One electron on the bare nuclei of C₄H₇F (SMILES C=CC(C)F)

The 12 nuclei of C₄H₇F are fixed by this idealized Z-matrix, in bohr and degrees:
C1
C2 C1 2.55
C3 C2 2.85 C1 125
C4 C3 2.85 C2 112 C1 120
F5 C3 2.6 C2 111 C1 0
H6 C1 2.05 C2 121 C3 0
H7 C1 2.05 C2 121 C3 180
H8 C2 2.05 C1 119 H6 180
H9 C3 2.05 C2 109 C1 −120
H10 C4 2.05 C3 110 C2 180
H11 C4 2.05 C3 111 C2 −60
H12 C4 2.05 C3 112 C2 60
One nonrelativistic electron in ℝ³ has H = −½Δ − Σ Zᵢ/rᵢ in atomic units. We enclose the deepest levels of this ion, C₄H₇F³⁹⁺.

Bounds are rounded outwards (lower ones down, upper ones up). Percentages come from the printed numbers.

Near a nucleus Z, the other 11 attract by Φ + U₁ + U₂ + …, where the multipole Uₗ has the angular mean square (Mₗrˡ)²/(2l+1), so M₁ is the field. Its 1s level should be near e = −Z²/2 − Φ. Distances are shown rounded, but all sums use them unrounded.
C1: Φ = 6/2.55 + 6/4.79 + 6/6.77 + 9/5.26 + 2×1/2.05 + 1/3.97 + 1/6.08 + 1/8.46 + 1/6.72 + 1/7.58 ≈ 7.995, so e ≈ −25.995. The fields, 0.92 from C2, 0.33 from F5, 0.26 from C3, 0.24 from H6 and 7 more, combine to M₁ = 1.39; M₂ = 0.455 and M₃ = 0.205.
C2: Φ = 6/2.55 + 6/2.85 + 6/4.73 + 9/4.49 + 2×1/4.01 + 1/2.05 + 1/4.02 + 1/6.50 + 1/5.22 + 1/5.25 ≈ 9.502, so e ≈ −27.502. The fields, 0.92 from C1, 0.74 from C3, 0.45 from F5, 0.27 from C4 and 7 more, combine to M₁ = 1.08; M₂ = 0.503 and M₃ = 0.239.
C3: Φ = 6/4.79 + 2×6/2.85 + 9/2.6 + 1/5.27 + 1/6.65 + 1/4.18 + 1/2.05 + 1/4.04 + 1/4.06 + 1/4.09 ≈ 10.730, so e ≈ −28.730. The fields, 1.3 from F5, 0.74 from C2, 0.74 from C4, 0.26 from C1 and 7 more, combine to M₁ = 1.00; M₂ = 0.323 and M₃ = 0.340.
C4: Φ = 6/6.77 + 6/4.73 + 6/2.85 + 9/4.39 + 1/7.34 + 1/8.43 + 1/5.36 + 1/4.003 + 3×1/2.05 ≈ 8.465, so e ≈ −26.465. The fields, 0.74 from C3, 0.47 from F5, 0.27 from C2, 0.24 from H10 and 7 more, combine to M₁ = 1.32; M₂ = 0.270 and M₃ = 0.200.
F5: Φ = 6/5.26 + 6/4.49 + 6/2.6 + 6/4.39 + 1/4.67 + 1/7.31 + 1/6.34 + 1/3.80 + 1/4.85 + 1/4.94 + 1/6.21 ≈ 7.492, so e ≈ −47.992. The fields, 0.89 from C3, 0.31 from C4, 0.30 from C2, 0.22 from C1 and 7 more, combine to M₁ = 1.66; M₂ = 0.412 and M₃ = 0.132.

Cutting space into disjoint balls and their exterior, with Neumann conditions, lowers every level. For a nucleus alone in a ball of radius d, the slopes of hydrogen's regular s and p solutions at Zd give floors, in units of Z²: F (d = 1.2) has its first two levels above −0.501×81 and −0.136×81; C (d = 0.9) has its first two levels above −0.504×36 and −0.183×36; H (d = 0.6) has no level under −2.557. In F5's ball the others attract by at most Σ Z/(distance − 1.2) ≈ 6/4.06 + 6/3.29 + 6/1.4 + 6/3.19 + 1/3.47 + 1/6.11 + 1/5.14 + 1/2.60 + 1/3.65 + 1/3.74 + 1/5.01, which rounds up to 11.3. The exterior's potential is harmonic, so it is lowest on some ball's surface. For each ball, here are that attraction, the floors under its first two levels, and the floor under the potential on its surface.
ball | others | first | second | surface
C1 | 11.0 | −29.2 | −17.6 | −17.7
C2 | 13.3 | −31.5 | −19.9 | −20.0
C3 | 15.6 | −33.8 | −22.2 | −22.3
C4 | 11.7 | −29.9 | −18.3 | −18.4
F5 | 11.3 | −51.9 | −22.4 | −18.8
H9 (the worst H) | 12.8 | −15.4 | – | −14.5
So at most 5 levels lie under ρ = −22.4, set by F5's second level, and the ground energy is at least −51.9, against −800 for the united atom.

With that count, Temple's lower bound lies about σ²/(−22.4 − e) under the energy of a trial function with variance σ². A plain 1s has σ² ≈ M₁²/Z² + 9M₂²/2Z⁴ + 45M₃²/Z⁶. The factor 1 + Σ Uₗ(1/(lZ²) + r/((l+1)Z)), over l ≤ L, cancels those multipoles and gains about 9M₁²/4Z⁴ + 15M₂²/2Z⁶ + 525M₃²/8Z⁸.
C1: σ² ≈ 1.39²/36 + 0.455²/288 + 0.205²/1037 ≈ 0.054, and with every remainder bounded it is at most 0.055, costing 0.055/3.60 = 0.015. Polarizing gains 0.0034 + 3.3×10⁻⁵ + 1.6×10⁻⁶, and leaves σ² ≤ 0.0013, 0.00018, 0.00013 for L = 1, 2, 3.
C2: σ² ≈ 1.08²/36 + 0.503²/288 + 0.239²/1037 ≈ 0.033, and with every remainder bounded it is at most 0.034, costing 0.034/5.10 = 0.0067. Polarizing gains 0.0020 + 4.1×10⁻⁵ + 2.2×10⁻⁶, and leaves σ² ≤ 0.0011, 0.00012, 4.6×10⁻⁵ for L = 1, 2, 3.
C3: σ² ≈ 1.00²/36 + 0.323²/288 + 0.340²/1037 ≈ 0.028, and with every remainder bounded it is at most 0.029, costing 0.029/6.33 = 0.0046. Polarizing gains 0.0017 + 1.7×10⁻⁵ + 4.5×10⁻⁶, and leaves σ² ≤ 0.00055, 0.00019, 4.5×10⁻⁵ for L = 1, 2, 3.
C4: σ² ≈ 1.32²/36 + 0.270²/288 + 0.200²/1037 ≈ 0.049, and with every remainder bounded it is at most 0.050, costing 0.050/4.07 = 0.012. Polarizing gains 0.0030 + 1.2×10⁻⁵ + 1.6×10⁻⁶, and leaves σ² ≤ 0.00060, 0.00016, 0.00010 for L = 1, 2, 3.
F5: σ² ≈ 1.66²/81 + 0.412²/1458 + 0.132²/11810 ≈ 0.034, and with every remainder bounded it is at most 0.035, costing 0.035/25.6 = 0.0014. Polarizing gains 0.00094 + 2.4×10⁻⁶ + 2.7×10⁻⁸, and leaves σ² ≤ 0.00016, 8.8×10⁻⁶, 6.8×10⁻⁶ for L = 1, 2, 3.

Lehmann's method treats the 5 functions together: if (H−λ)(H−ρ) is negative on the span of m of them, m levels lie between λ and ρ. Terms between sites are bounded by Cauchy–Schwarz. This and Ritz's upper bounds take 0.7 s of interval arithmetic. The table has each level's enclosure without polarization, its widths before rounding as L grows, and the best enclosure.
level | near | L=0 | widths at L=1, 2, 3 | best | width/Φ
1 | F5 | [−47.9935, −47.9921] | 6×10⁻⁶, 3×10⁻⁷, 2×10⁻⁷ | [−47.9930737, −47.9930734] | 4×10⁻⁶%
2 | C3 | [−28.7344, −28.7297] | 9×10⁻⁵, 3×10⁻⁵, 7×10⁻⁶ | [−28.731559, −28.731551] | 7×10⁻⁵%
3 | C2 | [−27.5089, −27.5022] | 0.0002, 2×10⁻⁵, 9×10⁻⁶ | [−27.504348, −27.504338] | 0.0001%
4 | C4 | [−26.477, −26.464] | 0.0001, 4×10⁻⁵, 2×10⁻⁵ | [−26.46762, −26.46759] | 0.0004%
5 | C1 | [−26.011, −25.995] | 0.0003, 5×10⁻⁵, 3×10⁻⁵ | [−25.99846, −25.99842] | 0.0005%

The C levels spread over at least 2.73, from C3 up to C1. To more digits C1's e is in [−25.9950112, −25.9950111], so level 5 lies between 0.00340 and 0.00345 below it. The balls' −51.9 was 8.1% too low.